Second-order bounds on the kinetic energy of cis-HCSH

HCSH is a chain H–C–S–H′ with dihedral angle τ (0° is cis), with z pointing from C to S and H in the yz plane on the +y side. It has C–H = 1.11 Å, C–S = 1.64 Å, S–H′ = 1.40 Å, ∠HCS = 112°, ∠H′SC = 111° and τ = 0°. Ĥ is the Coulomb Hamiltonian of 8 electrons (16 more are frozen) in 7 orbitals: 8a′² 9a′² 2a″² 10a′² of Hartree–Fock (RHF) in cc-pVDZ, and the span of their 3 most occupied MP2 natural virtuals. Its rounded integrals define a finite-basis problem, not the continuum one. Energies are in Eh, with totals counted from E(RHF) = −436.456 Eh. The Fock levels are 8a′ −0.630 (34% on S), 9a′ −0.479 (70% on S), 2a″ −0.438 (83% on S), 10a′ −0.374 (79% on C), 3a″ 0.170 (79% on C), 11a′ 0.383 and 12a′ 0.430 (52% on C). Percentages are uncertified weights of orbitals on atoms and, below, of vectors in excitations i → a of the RHF determinant (only the largest are listed).

ψ is the lowest of 260 ¹A′ states (in Cs), and A is the kinetic energy, ½Σp² over the 8 active electrons (in Eh). Operators are projected on these states. Enclose ⟨A⟩ in ψ with a width quadratic in the error of the trial states φ: Ritz vectors in the Hartree–Fock determinant's Krylov spaces. A sharp floor under the second level may be used. Bounds are rounded outwards. Widths are taken from the printed bounds; other table entries, intermediate steps and diagnostics use unrounded values.

As exceptions, shares of the width and ratios quoted in the text come from the printed numbers. The bound s on the sine of φ's angle to ψ is rounded up.

The one-electron matrix of A has the rounded eigenvalues 1.029, 1.076, 1.18, 1.724, 2.336, 2.348, 2.779. Filling the unrounded ones from either end with 4 pairs gives A₋ = 10.01 ≤ A ≤ A₊ = 18.38. The second ¹A′ level (76% 2a″ → 3a″), rounded down, is β = 0.283. A verified Cholesky factorization of Ĥ − β plus a rank-one term proves that only ψ lies below it (this step needs the whole matrix, and is not timed below). Let E and a be the means in φ, r = (Ĥ − E)φ, σ = ‖r‖ and f = (A − a)φ. By Temple and Eckart, the sine of φ's angle to ψ is at most s = σ/√(σ² + (β − E)²).

For x ⊥ φ, subtracting [Ĥ, |x⟩⟨φ| − |φ⟩⟨x|] from A leaves ⟨A⟩ unchanged since ψ is an eigenstate (the hypervirial theorem). In φ, the mean becomes a′ = a − 2⟨r, x⟩ and the spread ρ = ‖f − Kx‖, where K is Ĥ − E projected off φ. Splitting ψ along and across φ then puts ⟨A⟩ between a′ ∓ 2sρ + s²(A∓ − a′ ∓ 2σ‖x‖), and solving Kx ≈ f removes the term linear in s.

Krylov 6 has E = −0.0499 and σ = 0.01089, so s = 0.01089/√(0.01089² + 0.3329²) ≈ 0.0327. It has a = 11.7143, ‖f‖ = 1.211 and ⟨r, f⟩ = 0.00426. On f, K has mean 0.59339 and root mean square 0.67582, so the best multiple is x = (0.59339/0.67582²) f = 1.30 f, with ρ = 1.211×√(1 − (0.59339/0.67582)²) ≈ 0.580. With x minimizing ρ among m vectors f, Kf, …:
m | ms | ρ | ‖x‖ | a′ | 2sρ | lower | upper
0 | – | 1.21 | 0 | 11.7143 | 0.0792 | 11.63 | 11.81
1 | 1 | 0.580 | 1.57 | 11.7032 | 0.0379 | 11.663 | 11.749
2 | 4 | 0.296 | 2.28 | 11.6974 | 0.0193 | 11.676 | 11.724
4 | 8 | 0.0950 | 2.67 | 11.6939 | 0.00621 | 11.685 | 11.708
8 | 11 | 0.00748 | 2.75 | 11.6932 | 0.000489 | 11.690 | 11.701
16 | 16 | 1.63×10⁻⁵ | 2.75 | 11.6932 | 1.06×10⁻⁶ | 11.6913 | 11.7005

At m = 8 the bounds are 11.6932 − 0.000489 − 0.00107×(1.683 + 0.060) and 11.6932 + 0.000489 + 0.00107×(6.687 + 0.060). The two terms in ρ are then 8.9% of the width, against 88% at m = 0. The last x is 57% 2a″ → 3a″ and 32% 10a′ → 11a′, and its largest contributions to a′ − a are −0.016 (2a″ → 3a″) and −0.0033 (10a′ → 11a′).

Diagonalization gives 11.6932756, from which these errors are counted. Each row uses the first m within 15% of its best width, and the last column divides its width by 0.0575, the distance from RHF's 11.7508 to the uncertified true 11.6933 (A₋ or A₊ marks a bound no better than that):
φ | dimension | σ | s | error of a | of the last a′ | width at m = 0 | m used | lower | upper | relative width
RHF | 1 | 0.246 | 0.657 | 0.057 | −0.10 | 6.3 | 2 | A₋ | 15.7 | 99
Krylov 2 | 2 | 0.0837 | 0.249 | 0.10 | −0.016 | 1.9 | 8 | 11.53 | 12.13 | 10
Krylov 4 | 4 | 0.0322 | 0.0966 | 0.066 | −0.0019 | 0.56 | 8 | 11.672 | 11.758 | 1.5
Krylov 6 | 6 | 0.0109 | 0.0327 | 0.021 | −7.0×10⁻⁵ | 0.18 | 8 | 11.690 | 11.701 | 0.19
Krylov 8 | 8 | 0.00347 | 0.0105 | 0.0041 | −1.6×10⁻⁵ | 0.052 | 16 | 11.69307 | 11.69399 | 0.016
Krylov 12 | 12 | 0.000244 | 0.000733 | 2.7×10⁻⁵ | −7.6×10⁻⁸ | 0.0036 | 16 | 11.6932745 | 11.6932792 | 8.2×10⁻⁵

From Krylov 2 to Krylov 12, s falls 340-fold, the plain width 530-fold and the corrected one 130000-fold. The RHF value, 11.75075753, is first excluded by Krylov 6, and Krylov 12 proves that correlation in this space lowers ⟨A⟩ by 0.0574783 to 0.0574831 Eh. Of the uncertified shift, −0.0575, changes of occupation (chiefly 2a″ −0.040, 10a′ −0.026, 3a″ +0.047, 11a′ +0.025 and 12a′ +0.023) supply 0.0602. The other −0.1177 is off-diagonal, A_pq times the density matrix, with its largest terms from 2a″–3a″ (2×0.616×(−0.0746) ≈ −0.092), 10a′–11a′ (2×0.528×(−0.0480) ≈ −0.051) and 8a′–11a′ (2×0.328×0.0265 ≈ 0.017).

Changing C–S from 1.64 Å, with new orbitals, Krylov 12 gives:
C–S | RHF | range | s | m | ρ | a′ | lower | upper
1.40 Å | 11.849 | [10.41, 18.29] | 0.00070 | 16 | 9.1×10⁻⁶ | 11.8345388 | 11.8345381 | 11.8345420
1.90 Å | 11.674 | [9.4, 18.26] | 0.00061 | 16 | 4.0×10⁻⁵ | 11.6248196 | 11.6248187 | 11.6248221
2.20 Å | 11.54 | [8.79, 17.95] | 0.0014 | 16 | 3.7×10⁻⁵ | 11.541740 | 11.541735 | 11.541752
2.60 Å | 11.397 | [8.22, 17.8] | 0.0044 | 16 | 0.00026 | 11.52260 | 11.52254 | 11.52273

So ⟨A⟩ falls at each step from 1.40 Å to 2.60 Å.